Intermediate Hamiltonians for a Coulomb potential with an exponential core

In the continuum in three dimensions, H = −½∇² + V(r) in atomic units, with V(r) = −1/r + 2e^(−0.5r). Bound the lowest level E with ℓ = 0 and with ℓ = 1, by splitting off a solvable Coulomb Hamiltonian H₀ and projecting the rest on N functions. Errors, in brackets, are relative to the binding energy.

Bounds are rounded outwards (lower ones down, upper ones up), and the Sturmians' κ and Z in the safe direction. Errors come from the printed numbers.

Write H = H₀ + W with W > 0. By Cauchy–Schwarz, W ≥ Σ|i⟩(B⁻¹)ᵢⱼ⟨j| for any N functions, where Bᵢⱼ = ⟨i|1/W|j⟩. Bazley takes H₀'s lowest eigenstates, so the levels are bounded below by those of an N×N matrix, but capped at the first level of H₀ that is left out. Ritz's upper bound uses ⟨i|W|j⟩ in place of B⁻¹. Integrals and eigenvalues are enclosed in interval arithmetic, and errors are measured from the middle of a validated node count's interval. The tables give that matrix's lowest eigenvalue, the cap, and the resulting bounds.

For ℓ = 0, −0.06372868 < E < −0.06372867, and the next level is between −0.03549 and −0.03548. The base potential −1.05/r leaves W = 0.05/r + 2e^(−0.5r). H₀'s levels begin −0.55125, −441/3200 and −49/800, and its first two reduced radial functions are r e^(−21r/20) and (1 − 21r/40)r e^(−21r/40). In the first, ⟨1/W⟩ ≈ 1.084882, whose inverse 0.921759 replaces ⟨W⟩ = 972237/878800 ≈ 1.10632. For N = 2, with normalized functions, B ≈ [[1.084882, −0.5692923], [−0.5692923, 14.31708]] and B⁻¹ ≈ [[0.941402, 0.0374331], [0.0374331, 0.0713351]].
N | matrix's lowest | cap | lower | Ritz | lower, next level
1 | 0.3705 | −441/3200 | −0.1379 (116%) | 0.556 (972%) | −0.138 (289%)
2 | −0.06953 | −49/800 | −0.0696 (9.2%) | 0.0233 (137%) | −0.0613 (73%)
3 | −0.064615 | −441/12800 | −0.06462 (1.4%) | −0.063633 (0.15%) | −0.0432 (22%)
4 | −0.064171 | −0.02205 | −0.06418 (0.71%) | −0.063693 (0.056%) | −0.0387 (9.1%)
6 | −0.063985 | −9/800 | −0.06399 (0.41%) | −0.063709 (0.031%) | −0.0371 (4.6%)
The cap sets the lower bound on E at N = 1.

The deeper base −2/r, tuned for N = 6, has the levels −2, −0.5 and −2/9. In its lowest state, ⟨1/W⟩ ≈ 0.362796, whose inverse 2.75637 replaces ⟨W⟩ = 2482/729 ≈ 3.40466. For N = 2, with normalized functions, B ≈ [[0.362796, −0.104075], [−0.104075, 1.40119]] and B⁻¹ ≈ [[2.81638, 0.209190], [0.209190, 0.729217]].
N | matrix's lowest | cap | lower | Ritz | lower, next level
1 | 0.7564 | −0.5 | −0.500 (685%) | 1.41 (2310%) | −0.500 (1310%)
2 | 0.1623 | −2/9 | −0.223 (250%) | 0.252 (495%) | −0.223 (528%)
3 | −0.04264 | −1/8 | −0.1250 (96%) | −0.0141 (78%) | −0.1250 (252%)
4 | −0.063610 | −0.08 | −0.0800 (26%) | −0.06325 (0.75%) | −0.0800 (125%)
6 | −0.06373187 | −2/49 | −0.0637319 (0.0051%) | −0.0637257 (0.0047%) | −0.0409 (15%)
The cap sets the lower bound on E at N = 1, 2, 3 and 4.

Bound Coulomb states are not complete, but the Sturmians Sₙ, which are r e^(−κr) times Laguerre polynomials orthonormal in the weight 1/r, are. With a base −Z/r, they make H₀ + ½κ² diagonal, with entries κ(n + 1) − Z for n = 0, 1, …. Projecting W on Sₙ/r then proves E ≥ −½κ² if that diagonal plus B⁻¹ is positive, and no omitted entry is negative. Any Z ≥ 1 keeps W positive, and Z is taken about as large as the omitted entries allow. The Ritz column uses its own κ, at which −½κ² is its result. For N = 1, κ = 0.525 and Z = 1.05 give the entries −0.525 and 0, and B⁻¹ ≈ 1.08029 lifts the first to 0.56. For N = 2, κ = 0.3617 and Z = 1.07 give the entries −0.7083, −0.3466 and 0.0151. Then B ≈ [[0.9845510, −0.4084765], [−0.4084765, 2.493821]], and the sum [[0.381447, 0.178496], [0.178496, 0.0836278]] has determinant 0.000039.
N | κ | Z | lower | Sturmian Ritz | time
1 | 0.525 | 1.05 | −0.1379 (116%) | −0.0163 (74%) | 80 ms
2 | 0.3617 | 1.07 | −0.0655 (2.8%) | −0.0471 (26%) | 0.2 s
3 | 0.35742 | 1.42 | −0.06388 (0.24%) | −0.0626 (1.8%) | 0.2 s
4 | 0.35705 | 1.78 | −0.063743 (0.022%) | −0.06351 (0.34%) | 0.4 s
6 | 0.3570194 | 2.4 | −0.0637315 (0.0044%) | −0.063715 (0.021%) | 0.5 s
From below, six Sturmians beat the best result with six bound states.

For ℓ = 1, −0.054686821 < E < −0.054686820, and the next level is between −0.03105911 and −0.03105910. With the base −1.05/r, H₀'s levels begin −441/3200, −49/800 and −441/12800, and its first two reduced radial functions are r²e^(−21r/40) and (1 − 7r/40)r²e^(−7r/20). In the first, ⟨1/W⟩ ≈ 9.17779, whose inverse 0.108959 replaces ⟨W⟩ ≈ 0.298436. For N = 2, with normalized functions, B ≈ [[9.177790, −15.90304], [−15.90304, 139.4047]] and B⁻¹ ≈ [[0.135803, 0.0154922], [0.0154922, 0.00894068]].
N | matrix's lowest | cap | lower | Ritz | lower, next level
1 | −0.02885 | −49/800 | −0.0613 (12%) | 0.161 (394%) | −0.0613 (97%)
2 | −0.05670 | −441/12800 | −0.0567 (3.7%) | −0.0528 (3.5%) | −0.0345 (11%)
3 | −0.05635 | −0.02205 | −0.0564 (3.1%) | −0.0536 (2.0%) | −0.0322 (3.7%)
4 | −0.05621 | −49/3200 | −0.0563 (2.9%) | −0.05385 (1.5%) | −0.03201 (3.1%)
6 | −0.05609 | −441/51200 | −0.0561 (2.6%) | −0.05400 (1.3%) | −0.03194 (2.8%)
The cap sets the lower bound on E at N = 1.

The deeper base −1.7/r, tuned for N = 6, has the levels −0.36125, −289/1800 and −289/3200. In its lowest state, ⟨1/W⟩ ≈ 1.631803, whose inverse 0.612819 replaces ⟨W⟩ = 27330747/32210200 ≈ 0.848512. For N = 2, with normalized functions, B ≈ [[1.631803, −1.024027], [−1.024027, 7.511094]] and B⁻¹ ≈ [[0.670155, 0.0913658], [0.0913658, 0.145593]].
N | matrix's lowest | cap | lower | Ritz | lower, next level
1 | 0.2516 | −289/1800 | −0.161 (194%) | 0.488 (992%) | −0.161 (418%)
2 | −0.03896 | −289/3200 | −0.0904 (65%) | −0.0041 (93%) | −0.0904 (191%)
3 | −0.05467892 | −0.0578 | −0.0578 (5.7%) | −0.05457 (0.21%) | −0.0578 (86%)
4 | −0.05468932 | −289/7200 | −0.0546894 (0.0047%) | −0.0546843 (0.0046%) | −0.0402 (29%)
6 | −0.05468886 | −289/12800 | −0.0546889 (0.0038%) | −0.0546846 (0.0041%) | −0.0310631 (0.013%)
The cap sets the lower bound on E at N = 1, 2 and 3.

With Sturmians, the entries are κ(n + 2) − Z. For N = 1, κ = 0.35 and Z = 1.05 give the entries −0.35 and 0, and B⁻¹ ≈ 0.458810 lifts the first to 0.11. For N = 2, κ = 0.3313 and Z = 1.32 give the entries −0.6574, −0.3261 and 0.0052. Then B ≈ [[1.204502, −0.6212127], [−0.6212127, 1.847337]], and the sum [[0.347016, 0.337760], [0.337760, 0.328800]] has determinant 0.000017.
N | κ | Z | lower | Sturmian Ritz | time
1 | 0.35 | 1.05 | −0.0613 (12%) | −0.0310 (43%) | 90 ms
2 | 0.3313 | 1.32 | −0.05488 (0.35%) | −0.0521 (4.7%) | 0.2 s
3 | 0.330764 | 1.65 | −0.054703 (0.030%) | −0.05445 (0.43%) | 0.3 s
4 | 0.330737 | 1.98 | −0.0546935 (0.012%) | −0.054668 (0.034%) | 0.4 s
6 | 0.330719 | 2.6 | −0.05468753 (0.0013%) | −0.0546779 (0.016%) | 0.7 s
From below, six Sturmians beat the best result with six bound states.